Two qubits with YY coupling, and one mode with bond coupling

With Pauli matrices X, Y, Z and an untruncated oscillator a, in units of a's quantum,
H = 0.5(Z₁ + Z₂) + Y₁Y₂ + a†a + 0.6Y₁Y₂(a + a†).
Bound the ground energy E from below, by sums of squares and by constraints on the ground state's moments.

Bounds are rounded outwards (lower ones down, upper ones up). Gaps and percentages come from the printed numbers, unless stated otherwise.

H is real and commutes with Z₁Z₂ and the relabelling (2 → 1, 1 → 2). A Ritz state with up to 8 quanta gives E ≤ −1.66205066, which is S ≈ 0.248 below the uncoupled level at −1.414. Dropping the square A†A with A = 0.6Y₁Y₂ + a leaves −0.36 + 0.5(Z₁ + Z₂) + Y₁Y₂, so E ≥ −1.7743, a gap of 0.45 S.

Any other squares A†A may be dropped too, if what remains acts on the qubits alone. Letting A combine a, a† and qubit operators of the same symmetry gives −1.6668, closing 96% of that gap. Further terms in A, the best pair first, with the runners-up in brackets:
X₁X₂a and X₁X₂a†: −1.66262, 99% closed (in their place, the pair with Y₁Y₂a would reach about −1.66262 and that with (Z₁a + Z₂a) −1.66675).

Pruned and rounded, such a certificate is H = R + Σ Qᵢⱼvᵢ†vⱼ, with Q positive semidefinite and given by its lower triangle:
v = (Z₁ + Z₂, X₁X₂, Y₁Y₂, Z₁Z₂, a, a†, X₁X₂a, X₁X₂a†),
Q = [0.071; −0.141, 0.396; −0.005, 0.023, 0.008; 0.25, −0.459, −0.015, 0.914; −0.058, 0.116, 0.01, −0.22, 0.088; 0.058, −0.116, −0.004, 0.207, −0.049, 0.049; −0.068, −0.143, −0.018, −0.354, 0.056, −0.056, 0.795; −0.068, 0.143, 0.005, −0.24, 0.056, −0.056, 0.049, 0.068].
Expanding reproduces H's terms with oscillators, here up to adjoints and relabelling:
Y₁Y₂a: 0.01 − 0.004 + 0.354 + 0.24 = 0.6
a†a: 0.088 + 0.049 + 0.795 + 0.068 = 1
a: −0.143 + 0.143 = 0
Z₁a: −0.058 + 0.058 = 0
X₁X₂a: 0.116 − 0.116 = 0
iX₁Y₂a: −0.068 + 0.068 = 0
Z₁Z₂a: 0.018 − 0.005 − 0.22 + 0.207 = 0
a²: −0.049 + 0.049 = 0
X₁X₂a²: 0.056 − 0.056 = 0
X₁X₂a†a: 2·0.056 − 2·0.056 = 0
What remains is R = −1.577 + 0.082(X₁X₂ + Y₁Y₂) − 0.096Z₁Z₂, whose lowest eigenvalue gives E ≥ −1.673. This short version closes 90% of the first gap.

Allowing every A that is linear in the oscillator is the same as minimizing ⟨H⟩ over moments of degree 2 with all ⟨A†A⟩ ≥ 0, and gives −1.662086. An eigenstate also has ⟨[H, O]⟩ = 0, which that optimum violates. Of the most violated cases, these four gain most, with shares from unrounded bounds:
[H, Y₁Y₂a²] = −1.2a − i(X₁Y₂a² + Y₁X₂a²) − 2Y₁Y₂a² has the mean −0.0033. Imposed alone, it closes 3.8% of what is left.
[H, X₁X₂a²] = 1.2Z₁Z₂a − 2X₁X₂a² + i(X₁Y₂a² + Y₁X₂a²) has the mean 0.0033. Imposed alone, it closes 3.8% of what is left.
[H, Z₁a] = 0.6iX₁Y₂ − Z₁a + 2iX₁Y₂a + 1.2i(X₁Y₂a² + X₁Y₂a†a) has the mean 0.0017. Imposed alone, it closes 2.1% of what is left.
[H, iX₁Y₂a] = 0.6Z₁ + 2Z₁a + X₁X₂a − Y₁Y₂a − iX₁Y₂a + 1.2(Z₁a² + Z₁a†a) has the mean −0.0017. Imposed alone, it closes under 1% of what is left.
A ground state has ⟨O†[H, O]⟩ ≥ 0 as well, since O cannot lower its energy. One case limits the fourth moment:
O = a²: ⟨1.2Y₁Y₂a†²a + 2a†²a²⟩ ≤ 0.

In the table O runs over the products whose commutator fits the degree, and ⟨Oᵢ†[H, Oⱼ]⟩ is a positive matrix.
constraints | moments | lower bound | gap/S | time
degree 2: squares | 21 | −1.662086 | 1.4e-4 | 9 ms
and [H, O] | 21 | −1.662067 | 6.6e-5 | 9 ms
and O†[H, O] | 21 | −1.662067 | 6.6e-5 | 30 ms
degree 4: squares alone | 50 | −1.662086 | 1.4e-4 | 20 ms
and O†[H, O] for O = a² | 50 | −1.6620528 | 8.6e-6 | 20 ms
and [H, O] | 50 | −1.6620518 | 4.6e-6 | 20 ms
and O†[H, O] | 50 | −1.66205067* | 4.0e-8 | 50 ms
*Proved, but the solver was too inaccurate to tell whether these constraints give more.
Squares of degree 4 alone gain nothing, as their quartic terms cannot cancel. The solver's residuals are bounded with the ground state's ‖aᵏψ‖ ≤ 0.6ᵏ, which follows from taking those powers for O. Maximizing ⟨H⟩ under the last row's constraints gives E ≤ −1.6620506 with no trial state.

With ⟨H⟩ held below the Ritz bound, the sixth row encloses these moments of the equal mixture of ground states:
moment | first row's optimum (uncertified) | proved
⟨Z₁⟩ | −0.561 | [−0.5609, −0.5608]
⟨Y₁Y₂⟩ | −0.811 | [−0.8113, −0.8112]
⟨Y₁Y₂a⟩ | −0.446 | [−0.4461, −0.4460]
⟨a²⟩ | 0.268 | [0.2676, 0.2677]
⟨a†a⟩ | 0.245 | [0.2453, 0.2454]